25 free fermions in a polyomino of 15 squares

· A · · ·
B C · D E
F G H I J
K L M N O

A to O are unit squares. Spinless fermions fill the lowest 25 levels λₙ of the continuum −∇² in their union, which has hard walls. Bound each level and the total energy. What would spin change?

Bounds are rounded outwards (lower ones down, upper ones up). Gaps and percentages come from the printed bounds.

With area 15, the Li–Yau bound on the sum is 2π×25²/15 ≥ 261.7. Cutting the region into rectangles, and freeing each side that isn't entirely wall, lowers every level. A rectangle's levels are π² times the sum of (half-waves/length)² along x and y:

piece | size | hard on | levels/π²
AC | 1×2 | right, top | (1/2)² + (1/4)² = 5/16; (1/2)² + (3/4)² = 13/16; (1/2)² + (5/4)² = 29/16; (3/2)² + (1/4)² = 37/16; too high: (3/2)² + (3/4)² = 45/16
B | 1×1 | left, top | (1/2)² + (1/2)² = 1/2; (1/2)² + (3/2)² = 5/2; (3/2)² + (1/2)² = 5/2; too high: (3/2)² + (3/2)² = 9/2
DE | 2×1 | left, right, top | (1/2)² + (1/2)² = 1/2; 1 + (1/2)² = 5/4; (1/2)² + (3/2)² = 5/2; (3/2)² + (1/2)² = 5/2; too high: 1 + (3/2)² = 13/4
FGHIJKLMNO | 5×2 | left, right, bottom | (1/5)² + (1/4)² = 41/400; (2/5)² + (1/4)² = 89/400; (3/5)² + (1/4)² = 169/400; (1/5)² + (3/4)² = 241/400; (4/5)² + (1/4)² = 281/400; (2/5)² + (3/4)² = 289/400; (3/5)² + (3/4)² = 369/400; 1 + (1/4)² = 17/16; (4/5)² + (3/4)² = 481/400; (6/5)² + (1/4)² = 601/400; 1 + (3/4)² = 25/16; (1/5)² + (5/4)² = 641/400; (2/5)² + (5/4)² = 689/400; (3/5)² + (5/4)² = 769/400; (6/5)² + (3/4)² = 801/400; (7/5)² + (1/4)² = 809/400; (4/5)² + (5/4)² = 881/400; too high: (7/5)² + (3/4)² = 1009/400

Hard partitions raise every level:

piece | size | levels/π²
AC | 1×2 | 1 + (1/2)² = 5/4; 1 + 1 = 2; 1 + (3/2)² = 13/4; too high: 2² + (1/2)² = 17/4
B | 1×1 | 1 + 1 = 2; too high: 1 + 2² = 5
DE | 2×1 | (1/2)² + 1 = 5/4; 1 + 1 = 2; (3/2)² + 1 = 13/4; too high: (1/2)² + 2² = 17/4
FGHIJKLMNO | 5×2 | (1/5)² + (1/2)² = 29/100; (2/5)² + (1/2)² = 41/100; (3/5)² + (1/2)² = 61/100; (4/5)² + (1/2)² = 89/100; (1/5)² + 1 = 26/25; (2/5)² + 1 = 29/25; 1 + (1/2)² = 5/4; (3/5)² + 1 = 34/25; (4/5)² + 1 = 41/25; (6/5)² + (1/2)² = 169/100; 1 + 1 = 2; (7/5)² + (1/2)² = 221/100; (1/5)² + (3/2)² = 229/100; (2/5)² + (3/2)² = 241/100; (6/5)² + 1 = 61/25; (3/5)² + (3/2)² = 261/100; (8/5)² + (1/2)² = 281/100; (4/5)² + (3/2)² = 289/100; (7/5)² + 1 = 74/25; 1 + (3/2)² = 13/4; too high: (9/5)² + (1/2)² = 349/100

Crouzeix–Raviart levels μₙ on triangles of diameter at most h give 1/λₙ ≤ 1/μₙ + (0.1893h)² (Liu). This proves λ₃₀ ≥ 32.2, which lets the Lehmann–Goerisch method turn 29 piecewise polynomial Ritz functions into lower bounds. Level by level, there are four lower bounds and two upper ones:

n | ≥ cut | ≥ enclosing 5×4 box | ≥ Liu | ≥ Lehmann | ≤ Ritz | ≤ partitioned
1 | 1.01 | 1.01 | 2.30 | 2.30915 | 2.30916 | 2.87
2 | 2.19 | 2.19 | 2.94 | 2.95291 | 2.95293 | 4.05
3 | 3.08 | 2.86 | 4.74 | 4.75905 | 4.75906 | 6.03
4 | 4.16 | 4.04 | 6.13 | 6.15186 | 6.15188 | 8.79
5 | 4.93 | 4.16 | 6.77 | 6.79863 | 6.79865 | 10.27
6 | 4.93 | 5.94 | 8.22 | 8.26030 | 8.26031 | 11.45
7 | 5.94 | 6.02 | 9.86 | 9.93387 | 9.93390 | 12.34
8 | 6.93 | 6.93 | 10.53 | 10.60324 | 10.60326 | 12.34
9 | 7.13 | 7.13 | 11.39 | 11.45847 | 11.45848 | 12.34
10 | 8.01 | 8.78 | 11.99 | 12.06275 | 12.06277 | 13.43
11 | 9.10 | 9.10 | 12.83 | 12.90417 | 12.90419 | 16.19
12 | 10.48 | 10.26 | 14.15 | 14.23469 | 14.23471 | 16.68
13 | 11.86 | 10.48 | 14.92 | 15.02036 | 15.02038 | 19.74
14 | 12.33 | 11.44 | 16.07 | 16.18894 | 16.18897 | 19.74
15 | 14.82 | 11.86 | 17.24 | 17.36126 | 17.36129 | 19.74
16 | 15.42 | 12.33 | 19.29 | 19.48015 | 19.48020 | 19.74
17 | 15.81 | 13.42 | 19.45 | 19.63384 | 19.63388 | 21.82
18 | 17.00 | 14.82 | 19.60 | 19.73920 | 19.73921 | 22.61
19 | 17.88 | 15.42 | 20.83 | 21.04651 | 21.04657 | 23.79
20 | 18.97 | 15.81 | 22.22 | 22.43578 | 22.43591 | 24.09
21 | 19.76 | 16.18 | 22.97 | 23.23915 | 23.23926 | 25.76
22 | 19.96 | 16.67 | 24.35 | 24.61796 | 24.61821 | 27.74
23 | 21.73 | 17.00 | 25.02 | 25.28148 | 25.28175 | 28.53
24 | 22.82 | 18.97 | 26.10 | 26.39165 | 26.39202 | 29.22
25 | 24.67 | 19.73 | 26.50 | 26.83259 | 26.83297 | 32.08

Below, bracketing sums the cut and partitioned columns, and the finer Liu row and the last row sum theirs. The other rows are separate runs. Rows with a polynomial degree use Lehmann–Goerisch and Ritz, on meshes that are plain or graded towards the re-entrant corners. Liu's totals are compared with the last upper bound.

method | size | total ≥ | total ≤ | gap/upper | time
bracketing | 4 and 4 pieces | 300 | 442 | 32% | –
Liu, h = 0.35 | 680 edges | 336.9 | – | 11% | 70 ms
Liu, h = 0.088 | 11360 edges | 376.4 | – | 0.87% | 1.9 s
degree 2 | 201 functions | no bound, as Ritz value 29 is 32.22 | 393.9 | – | 10 ms
degree 3 | 481 functions | 377.2 | 380.5 | 0.87% | 50 ms
degree 3, graded | 787 functions | 378.3 | 380.2 | 0.50% | 80 ms
degree 5, graded | 3141 functions | 379.6979 | 379.7000 | 0.00055% | 0.3 s

With spin ½, the 25 particles can share orbitals.

up, down | lower | upper | share of the polarized energy
24, 1 | 355.17 | 355.18 | 94%
23, 2 | 331.73 | 331.74 | 87%
22, 3 | 311.21 | 311.22 | 82%
21, 4 | 292.74 | 292.75 | 77%
20, 5 | 276.30 | 276.31 | 73%
19, 6 | 262.13 | 262.14 | 69%
18, 7 | 251.01 | 251.02 | 66%
17, 8 | 241.88 | 241.89 | 64%
16, 9 | 233.70 | 233.71 | 62%
15, 10 | 226.28 | 226.30 | 60%
14, 11 | 221.83 | 221.84 | 58%
13, 12 | 219.87 | 219.88 | 58%